Ground state of a quantum tree with five Dirichlet ends

The wires are AB, AD, BC, CE, DF, DG, GH, GI, AO, BO, CO, HO, HO of length 1. On each, the Hamiltonian is −d²/dx². At an end marked O, ψ = 0. At the vertices A to I, ψ is continuous and its outgoing slopes add up to zero. Bound the lowest level λ₁.

Bounds are rounded outwards (lower ones down, upper ones up), and the tabulated energies are rounded up. Gaps come from the printed bounds.

The total length is 13, and cutting CE, DF or GI would isolate a part from O, so rearrangement onto an interval with one free end gives λ₁ ≥ π²/676 ≥ 0.0146.

The torsion function w solves −w″ = 1. Its vertex values, named after the vertices, obey Σ(own − neighbour's)/ℓ = Σℓ/2, summed over a vertex's wires, of lengths ℓ:

6A − 2B − 2D = 3
−2A + 6B − 2C = 3
−2B + 6C − 2E = 3
−2A + 6D − 2F − 2G = 3
−2C + 2E = 1
−2D + 2F = 1
−2D + 6G − 2H − 2I = 3
−2G + 6H = 3
−2G + 2I = 1

So (A, B, C, D, E, F, G, H, I) = (175, 136, 134, 290, 167, 323, 273, 124, 306)/66.

wire | ℓ | w, with x from the first end | maximum | ∫w | ∫w²
AB | 1 | 175/66 − x/11 − x²/2 | 2.652 at A | 2.4394 | 5.98
AD | 1 | 175/66 + 74x/33 − x²/2 | 145/33 at D | 119/33 | 13.26
BC | 1 | 68/33 + 31x/66 − x²/2 | 2.171 at x = 31/66 | 2.1288 | 4.53
CE | 1 | 67/33 + x − x²/2 | 2.530 at E | 26/11 | 5.61
DF | 1 | 145/33 + x − x²/2 | 4.894 at F | 52/11 | 22.37
DG | 1 | 145/33 + 8x/33 − x²/2 | 4.423 at x = 8/33 | 4.3485 | 18.92
GH | 1 | 91/22 − 58x/33 − x²/2 | 91/22 at G | 34/11 | 9.98
GI | 1 | 91/22 + x − x²/2 | 51/11 at I | 4.4697 | 20.00
AO | 1 | 175/66 − 71x/33 − x²/2 | 2.652 at A | 31/22 | 2.57
BO | 1 | 68/33 − 103x/66 − x²/2 | 68/33 at B | 49/44 | 1.60
CO | 1 | 67/33 − 101x/66 − x²/2 | 67/33 at C | 1.0985 | 1.55
HO | 1 | 62/33 − 91x/66 − x²/2 | 62/33 at H | 45/44 | 1.34
HO | 1 | 62/33 − 91x/66 − x²/2 | 62/33 at H | 45/44 | 1.34

For a positive function, the least value of −w″/w is a lower bound (Barta), so λ₁ ≥ 1/max w ≥ 0.2043. As a trial state, w gives λ₁ ≤ ∫w/∫w² ≈ 32.841/109.05, at most 0.3012.

A bound on λ₂ comes from the trace of the Green function. Between vertices it is the inverse R of the conductance matrix, and 66R has the lower triangle

A: 35
B: 14 32
C: 7 16 41
D: 25 10 5 65
E: 7 16 41 5 107
F: 25 10 5 65 5 131
G: 15 6 3 39 3 39 63
H: 5 2 1 13 1 13 21 29
I: 15 6 3 39 3 39 63 21 129

Setting ψ = 0 at all vertices lowers no level, and reduces Σ1/λₙ by T = Σℓ(Rᵤᵤ + Rᵤᵥ + Rᵥᵥ)/3 = (81 + 125 + 89 + 189 + 261 + 167 + 113 + 255 + 35 + 32 + 41 + 29 + 29)/198 = 241/33. It leaves the lowest levels π² and π². So 1/λ₁ ≤ T + 1/π², or λ₁ ≥ 0.1350, and 1/λ₂ ≤ T + 2/π² − 1/0.3012, or λ₂ ≥ 0.238. That fails to clear 0.3012.

Grounding one more vertex (ψ = 0 there) gives a lowest level of at most λ₂. The new torsion function peaks at 7/2 for A, 17/4 for B, 4.646 for C, 57/26 for D, 4.776 for E, 3.179 for F, 7/3 for G, 4.052 for H and 3.492 for I. With D grounded it has A = 25/26, B = 18/13, C = 22/13, E = 57/26, F = 1/2, G = 3/2, H = 1, I = 2 and peaks at E, so Barta gives λ₂ ≥ 0.456.

The energy of w is 32.841/109.05 ≈ 0.301155, and its variance is 13/109.05 − 0.301155² ≈ 0.02852. Temple's bound is 0.301155 − 0.02852/(0.456 − 0.301155), so λ₁ ≥ 0.1169, no better than Barta's 0.2043. Each further step solves −v″ = w and replaces w by v. The table gives its energy and variance, and Temple's bound both with λ₂ ≥ 0.456 and with λ₂ ≥ 0.655, which an exact count of levels proves.

step | upper | variance | lower, with 0.456 | with 0.655 | smaller gap/upper | time so far
1 | 0.3012 | 0.02852 | 0.1169 | 0.2205 | 27% | <1 ms
2 | 0.2810294 | 0.001405 | 0.2729 | 0.2772 | 1.4% | 2 ms
3 | 0.27827 | 0.000224 | 0.27700 | 0.27767 | 0.22% | 5 ms
4 | 0.27779 | 3.95×10⁻⁵ | 0.27756 | 0.27768 | 0.040% | 8 ms